Building the Kantorovich potential of three atoms on 10 sites of a simple cubic lattice

A finite lattice model has three atoms, at most one per site. The sites are A (1,2,0), B (0,0,1), C (0,1,1), D (1,1,1), E (1,2,1), F (0,1,2), G (1,1,2), H (0,2,2), J (0,1,3), K (1,2,3). The soft-core pair energy 200/(1 + r⁶/8) is rounded to w = 178, 100, 46, 22, 12, 7, 2, 1 at squared distances r² = 1, 2, 3, 4, 5, 6, 9, 11. The mean occupations are ρ = A 0.1, B 0.2, C 0.4, D 0.4, E 0.3, F 0.5, G 0.5, H 0.4, J 0.1, K 0.1. A plan is a mixture of configurations (lists of occupied sites) with these means, and V is the least mean repulsion of any plan. No quantum state with these occupations has less.

The pair energies are
  B   C   D   E   F   G   H   J   K
A 7  46 100 178   7  12  12   1   2
B   178 100  12 100  46  12  12   2
C       178 100 178 100 100  22   7
D           178 100 178  46  12  12
E                46 100 100   7  22
F                   178 178 178  46
G                       100 100 100
H                           100 100
J                               100

Given any potential u on the sites, call a configuration's repulsion minus its sum of u its net energy. If c is the lowest of the 120 net energies, averaging gives V ≥ c + Σ u_i ρ_i. Start from the Hartree potential Σ_{j≠i} w_ij ρ_j, rounded: u = A 128, B 195, C 323, D 314, E 247, F 328, G 301, H 251, J 207, K 138. The lowest is CEJ, with c = 129 − 323 − 247 − 207 = −648, so V ≥ −648 + 830.1 = 182.1.

If every lowest configuration has at most k atoms in a set S, but ρ(S) > k, raising u on S by δ gains δ(ρ(S) − k), until a fuller configuration ties. Each step scans many sets for an S with a large gain. It lists the configurations that are lowest, then one that ties with them soonest and its present net energy. A site written twice counts double, and is raised by 2δ.
1. S = AFGH has ρ = 1.5 but gets none from CEJ. DFK has 1 there, at 158 − 314 − 328 − 138 = −622, so δ = 26. Now u = (154, 195, 323, 314, 247, 354, 327, 277, 207, 138), c = −648, V ≥ 221.1.
2. S = CDEFGH has ρ = 2.5 but gets 2 from CEJ, DFK. CGH has 3 there, at 300 − 323 − 327 − 277 = −627, so δ = 21. Now u = (154, 195, 344, 335, 268, 375, 348, 298, 207, 138), c = −690, V ≥ 231.6.
3. S = DEG has ρ = 1.2 but gets 1 from CEJ, CGH, DFK. EFG has 2 there, at 324 − 268 − 375 − 348 = −667, so δ = 23. Now u = (154, 195, 344, 358, 291, 375, 371, 298, 207, 138), c = −713, V ≥ 236.2.
4. S = ABDEH has ρ = 1.4 but gets 1 from CEJ, CGH, DFK, EFG. DFH has 2 there, at 324 − 358 − 375 − 298 = −707, so δ = 6. Now u = (160, 201, 344, 364, 297, 375, 371, 304, 207, 138), c = −719, V ≥ 238.6.
5. S = BCDFGJ has ρ = 2.1 but gets 2 from CEJ, CGH, DFH, DFK, EFG. CDJ has 3 there, at 212 − 344 − 364 − 207 = −703, so δ = 16. Now u = (160, 217, 360, 380, 297, 391, 387, 304, 223, 138), c = −751, V ≥ 240.2.
6. S = BCF has ρ = 1.1 but gets 1 from CDJ, CEJ, CGH, DFH, DFK, EFG. BEF has 2 there, at 158 − 217 − 297 − 391 = −747, so δ = 4. Now u = (160, 221, 364, 380, 297, 395, 387, 304, 223, 138), c = −755, V ≥ 240.6.
7. S = A has ρ = 0.1 but gets none from BEF, CDJ, CEJ, CGH, DFH, DFK, EFG. ACG has 1 there, at 158 − 160 − 364 − 387 = −753, so δ = 2. Now u = (162, 221, 364, 380, 297, 395, 387, 304, 223, 138), c = −755, V ≥ 240.8.
8. S = BDG has ρ = 1.1 but gets at most 1 from ACG, BEF, CDJ, CEJ, CGH, DFH, DFK, EFG. BGH has 2 there, at 158 − 221 − 387 − 304 = −754, so δ = 1. Now u = (162, 222, 364, 381, 297, 395, 388, 304, 223, 138), c = −756, V ≥ 240.9.
9. S = ABCDDEEGHK has ρ = 3.1 but gets 3 from ACG, BEF, BGH, CDJ, CGH, DFH, DFK, EFG. BDH has 4 there, at 158 − 222 − 381 − 304 = −749, so δ = 7. Now u = (169, 229, 371, 395, 311, 395, 395, 311, 223, 145), c = −777, V ≥ 241.6.

The lowest configurations can now be mixed into ρ, and such a plan attains the bound:
probability | configuration | repulsion | sum of u
0.2 | CGH | 100 + 100 + 100 = 300 | 1077
0.2 | EFG | 46 + 100 + 178 = 324 | 1101
0.1 | ACG | 46 + 12 + 100 = 158 | 935
0.1 | BDH | 100 + 12 + 46 = 158 | 935
0.1 | BEF | 12 + 100 + 46 = 158 | 935
0.1 | CDJ | 178 + 22 + 12 = 212 | 989
0.1 | DFH | 100 + 46 + 178 = 324 | 1101
0.1 | DFK | 100 + 12 + 46 = 158 | 935
Hence V = 0.2·300 + 0.2·324 + 0.1·158 + 0.1·158 + 0.1·158 + 0.1·212 + 0.1·324 + 0.1·158 = 241.6, which is 173.57 below the mean field, Σ_{i<j} w_ij ρ_i ρ_j = 415.17. Relative to that 173.57, the gap was 34% initially, 5.8% after step 2, 0.81% after step 5, 0.46% after step 7 and 0.40% after step 8.

An error in the potential leaves the bound valid, at this price:
change | a lowest configuration | change in c | change in Σ u_i ρ_i | loss
u_F + 5 | BEF | −5 | 2.5 | 2.5
u_F − 5 | ACG | 0 | −2.5 | 2.5
u_C + 5 | ACG | −5 | 2 | 3
u_C − 5 | BDH | 0 | −2 | 2
u_H + 5 | BDH | −5 | 2 | 3
u_H − 5 | ACG | 0 | −2 | 2
u_B + 5 | BDH | −5 | 1 | 4
u_B − 5 | ACG | 0 | −1 | 1